Three-index conditions on a few orbitals: HPSH⁺ with its H1–P–S–H2 dihedral at 120°, (8e, 7o)

The model geometry is planar Cs, with these bond lengths in Å: P–S 1.99; P–H1 1.43; S–H2 1.36. Angles: H1–P–S 92°, H2–S–P 97°. Dihedral: H1–P–S–H2 180°. From there the two halves turn rigidly about P–S, until the dihedral H1–P–S–H2 is 120°. H is the Coulomb Hamiltonian of 8 electrons in the 7 natural orbitals of a singlet CASSCF/def2-SVP solution, with 12 inner orbitals kept full. This finite model is defined by its integrals in double precision, and its lower bounds say nothing about the continuum.

Orbitals (main atomic weights):
1: σ(P–S); P 3s 66%, P 3p 15%
2: σ(S–H2); S 3p 54%, H2 1s 34%
3: σ(P–S); S 3p 51%, P 3p 39%
4: π(P–S); S 3p 70%, P 3p 25%
5: π*(P–S); P 3p 69%, S 3p 23%
6: σ*(P–S); P 3p 48%, S 3p 35%
7: σ*(S–H2); H2 1s 51%, S 3p 33%

The determinant Φ with occupations |2222000⟩ lies at −738.8489 hartree. E is H's lowest singlet eigenvalue, in millihartree (mEh) from there, and −E will be called the correlation energy. On which orbitals must T1 and T2′ be imposed to mend the DQG lower bound?

Energy bounds are rounded outwards (lower ones down, upper ones up). The gaps and percentages that follow come from the printed numbers.

⟨H⟩ is linear in the one- and two-electron density matrices (the moments), so its minimum under conditions that every state obeys is a lower bound, here certified in interval arithmetic. The minimizing moments are called the optimum. With annihilators a, occupations n = a†a and their total N, ⟨B†B⟩ ≥ 0 for any linear combination B of monomials aa (D), a†a† (Q) or a†a (G). For aaa (T1) or a†aa (T2), the three-electron terms cancel in ⟨B†B + BB†⟩ ≥ 0. T2′ is ⟨B†B + CC†⟩ ≥ 0, where C is of type a†aa and B adds single annihilators to it. The moments are spin-invariant, and obey the sum rules ⟨X(N − 8)⟩ = ⟨XS_z⟩ = 0 for X = 1 or a†a.

Full CI (490 singlet functions) gives a state Ψ with the leading weights |2222000⟩ 0.926, |2220200⟩ 0.029, |2211110⟩ 0.014, |2022002⟩ 0.0074, |2202020⟩ 0.0049, |0222200⟩ 0.0034 and occupations 1.987, 1.975, 1.968, 1.918, 0.094, 0.034, 0.024. Ψ proves E ≤ −70.316 and is numerically exact, so a lower bound's gap to that is its own slack. DQG gives E ≥ −77.68 in 0.4 s, a gap of 7.364 mEh, or 10% of the correlation energy.

Restricted to k orbitals, T1 and T2′ are matrices with one row for each operator, or k(2k² − k + 1) spin-adapted rows. The DQG optimum, with (uncertified) occupations 1.982, 1.970, 1.961, 1.907, 0.110, 0.040, 0.029, violates them by over 10⁻⁵ on 1 of the 21 pairs, 27 of the 35 triples and 35 of the 35 quadruples of orbitals. An eigenvalue is the least value of a condition's mean square over B with coefficients of norm 1. Each line below adds the conditions on one of the most violated sets to DQG, or on all sets of a size at once, as separate matrices.
orbitals | rows | lowest eigenvalue | E ≥ | DQG gap closed
{5,7} | 14 | −0.0010 | −77.64 | 0.5%
{2,6,7} | 48 | −0.0021 | −77.58 | 1.4%
{4,5,7} | 48 | −0.0021 | −77.59 | 1.2%
{2,3,6} | 48 | −0.0019 | −77.66 | 0.3%
{2,3,6,7} | 116 | −0.0047 | −76.87 | 11%
{3,4,5,6} | 116 | −0.0045 | −77.32 | 4.9%
{2,4,5,7} | 116 | −0.0040 | −77.24 | 6.0%
{2,3,5,6} | 116 | −0.0034 | −77.41 | 3.7%
all pairs | 294 | – | −77.64 | 0.5%
all triples | 1680 | – | −77.24 | 6.0%
all quadruples | 4060 | – | −75.66 | 27%

Now grow the best of those quadruples, 2 [σ(S–H2)], 3 [σ(P–S)], 6 [σ*(P–S)] and 7 [σ*(S–H2)], by adding each time the orbital that exposes the lowest eigenvalue. The DQG optimum violates T1 on the set. For B = a₇↑a₃↑a₂↑ (braces are anticommutators), {B†, B} = n₂↑n₃↑n₇↑ + (1−n₂↑)(1−n₃↑)(1−n₇↑) = 1 − n₂↑ − n₃↑ − n₇↑ + n₂↑n₃↑ + n₂↑n₇↑ + n₃↑n₇↑ has the mean 0.0008 in Ψ, but −0.0007 in that optimum.
The DQG optimum violates T2′ on the set. Take B₁ = a†₃↓a₂↓a₂↑ and B₂ = a†₆↓a₇↓a₂↑.
rounded mean of | Ψ | DQG
{B₁†, B₁} = n₂↑n₂↓(1−n₃↓) + (1−n₂↑)(1−n₂↓)n₃↓ = n₃↓ + n₂↑n₂↓ − n₂↑n₃↓ − n₂↓n₃↓ | 0.0238 | 0.0254
{B₂†, B₂} = n₂↑(1−n₆↓)n₇↓ + (1−n₂↑)n₆↓(1−n₇↓) | 0.0030 | 0.0002
{B₁†, B₂} = [n₂↑ + (1−n₂↑)]a†₂↓a†₆↓a₇↓a₃↓ = a†₂↓a†₆↓a₇↓a₃↓ | −0.0049 | −0.0063
In the last column the cross term's size exceeds the Cauchy–Schwarz limit √(0.0254×0.0002) = 0.0023. For B = B₁ + 3B₂, ⟨B†B + BB†⟩ = 0.0254 + 9×0.0002 − 6×0.0063 = −0.0106, against 0.0214 in Ψ. With 116 rows on {2,3,6,7} (0.6 s), E ≥ −76.87: 11% of the DQG gap is closed.

Adding orbital 1, 4 or 5 would expose an eigenvalue of −0.0041, −0.0033 or −0.0029, so 1 [σ(P–S)] is next. The previous optimum violates T1 on the enlarged set. Take B₁ = a₆↑a₃↓a₁↑, B₂ = a₆↓a₃↑a₁↑ and B₃ = a₆↑a₃↑a₁↓.
rounded mean of | Ψ | optimum
{B₁†, B₁} = n₁↑n₃↓n₆↑ + (1−n₁↑)(1−n₃↓)(1−n₆↑) = 1 − n₁↑ − n₃↓ − n₆↑ + n₁↑n₃↓ + n₁↑n₆↑ + n₃↓n₆↑ | 0.00987 | 0.00841
{B₂†, B₂} = n₁↑n₃↑n₆↓ + (1−n₁↑)(1−n₃↑)(1−n₆↓) | 0.00955 | 0.00770
{B₃†, B₃} = n₁↓n₃↑n₆↑ + (1−n₁↓)(1−n₃↑)(1−n₆↑) | 0.00196 | 0.00000
{B₁†, B₂} = [n₁↑ + (1−n₁↑)]a†₃↓a†₆↑a₆↓a₃↑ = a†₃↓a†₆↑a₆↓a₃↑ | −0.00792 | −0.00761
{B₁†, B₃} = [n₆↑ + (1−n₆↑)]a†₁↑a†₃↓a₃↑a₁↓ = a†₁↑a†₃↓a₃↑a₁↓ | −0.00033 | 0.00009
{B₂†, B₃} = [n₃↑ + (1−n₃↑)]a†₁↑a†₆↓a₆↑a₁↓ = a†₁↑a†₆↓a₆↑a₁↓ | −0.00001 | 0.00079
For B = B₁ + B₂ − 2B₃, the last column gives ⟨B†B + BB†⟩ = 0.00841 + 0.00770 + 4×0.00000 − 2×0.00761 − 4×0.00009 − 4×0.00079 = −0.00263, against 0.01278 in Ψ.
The previous optimum violates T2′ on the enlarged set. Take B₁ = n₁↑a₆↑, B₂ = n₁↓a₆↑, B₃ = a†₂↓a₆↓a₁↑ and B₄ = a†₁↓a₆↓a₁↑, with {B₂†, B₃} = 0.
rounded mean of | Ψ | optimum
{B₁†, B₁} = n₁↑n₆↑ + n₁↑(1−n₆↑) = n₁↑ | 0.99366 | 0.99100
{B₂†, B₂} = n₁↓n₆↑ + n₁↓(1−n₆↑) | 0.99366 | 0.99100
{B₃†, B₃} = n₁↑(1−n₂↓)n₆↓ + (1−n₁↑)n₂↓(1−n₆↓) | 0.00529 | 0.00406
{B₄†, B₄} = n₁↑(1−n₁↓)n₆↓ + (1−n₁↑)n₁↓(1−n₆↓) | 0.00152 | 0.00095
{B₁†, B₂} = n₁↑n₁↓n₆↑ + n₁↑n₁↓(1−n₆↑) = n₁↑n₁↓ | 0.99215 | 0.98926
{B₁†, B₃} = −a†₂↓a₆↓a₁↑a†₁↑a†₆↑a₁↑ = a†₂↓a†₆↑a₆↓a₁↑ | −0.00013 | 0.00026
{B₁†, B₄} = −a†₁↓a₆↓a₁↑a†₁↑a†₆↑a₁↑ = a†₁↓a†₆↑a₆↓a₁↑ | −0.00001 | 0.00079
{B₂†, B₄} = −a†₁↓a†₆↑a₁↓a†₁↓a₆↓a₁↑ = −a†₁↓a†₆↑a₆↓a₁↑ | 0.00001 | −0.00079
{B₃†, B₄} = −[n₁↑n₆↓ − (1−n₁↑)(1−n₆↓)]a†₁↓a₂↓ = (1 − n₁↑ − n₆↓)a†₁↓a₂↓ | 0.00130 | 0.00177
For B = B₁ − B₂ + B₃ − 2B₄, the last column gives ⟨B†B + BB†⟩ = 0.99100 + 0.99100 + 0.00406 + 4×0.00095 − 2×0.98926 + 2×0.00026 − 4×0.00079 − 4×0.00079 − 4×0.00177 = −0.00154, against 0.00901 in Ψ. With 230 rows on {1,2,3,6,7} (0.9 s), E ≥ −76.09: 22% of the DQG gap is closed.

Adding orbital 4 or 5 would expose an eigenvalue of −0.0050 or −0.0045, so 4 [π(P–S)] is next. The previous optimum violates T1 on the enlarged set. Take B₁ = a₇↑a₄↓a₃↑ and B₂ = a₇↑a₄↓a₂↑.
rounded mean of | Ψ | optimum
{B₁†, B₁} = n₃↑n₄↓n₇↑ + (1−n₃↑)(1−n₄↓)(1−n₇↑) = 1 − n₃↑ − n₄↓ − n₇↑ + n₃↑n₄↓ + n₃↑n₇↑ + n₄↓n₇↑ | 0.01535 | 0.01323
{B₂†, B₂} = n₂↑n₄↓n₇↑ + (1−n₂↑)(1−n₄↓)(1−n₇↑) | 0.00190 | 0.00025
{B₁†, B₂} = [n₄↓n₇↑ − (1−n₄↓)(1−n₇↑)]a†₃↑a₂↑ = −(1 − n₄↓ − n₇↑)a†₃↑a₂↑ | −0.00350 | −0.00308
In the last column the cross term's size exceeds the Cauchy–Schwarz limit √(0.01323×0.00025) = 0.00182. For B = B₁ + 3B₂, ⟨B†B + BB†⟩ = 0.01323 + 9×0.00025 − 6×0.00308 = −0.00300, against 0.01145 in Ψ.
The previous optimum violates T2′ on the enlarged set. Take B₁ = a†₄↓a₄↑a₃↑ and B₂ = a†₆↓a₆↑a₃↑.
rounded mean of | Ψ | optimum
{B₁†, B₁} = n₃↑n₄↑(1−n₄↓) + (1−n₃↑)(1−n₄↑)n₄↓ = n₄↓ + n₃↑n₄↑ − n₃↑n₄↓ − n₄↑n₄↓ | 0.00695 | 0.00418
{B₂†, B₂} = n₃↑n₆↑(1−n₆↓) + (1−n₃↑)(1−n₆↑)n₆↓ | 0.00156 | 0.00138
{B₁†, B₂} = [n₃↑ + (1−n₃↑)]a†₄↑a†₆↓a₆↑a₄↓ = a†₄↑a†₆↓a₆↑a₄↓ | 0.00148 | 0.00255
In the last column the cross term's size exceeds the Cauchy–Schwarz limit √(0.00418×0.00138) = 0.00240. For B = B₁ − 2B₂, ⟨B†B + BB†⟩ = 0.00418 + 4×0.00138 − 4×0.00255 = −0.00050, against 0.00727 in Ψ. With 402 rows on {1,2,3,4,6,7} (2.2 s), E ≥ −74.66: 41% of the DQG gap is closed.

Orbital 5 [π*(P–S)] comes last. With 644 rows on {1,2,3,4,5,6,7} (7.9 s), E ≥ −70.569: 97% of the DQG gap is closed, and 0.253 mEh (0.36% of the correlation energy) is left.

Leaving one orbital out loses part of the full gain, from DQG to T1 and T2′ on all orbitals:
orbital | occupation in Ψ | E ≥ | share of the full gain lost
1 [σ(P–S)] | 1.987 | −74.44 | 54%
2 [σ(S–H2)] | 1.975 | −75.08 | 63%
3 [σ(P–S)] | 1.968 | −75.29 | 66%
4 [π(P–S)] | 1.918 | −74.30 | 52%
5 [π*(P–S)] | 0.094 | −74.66 | 58%
6 [σ*(P–S)] | 0.034 | −74.68 | 58%
7 [σ*(S–H2)] | 0.024 | −74.47 | 55%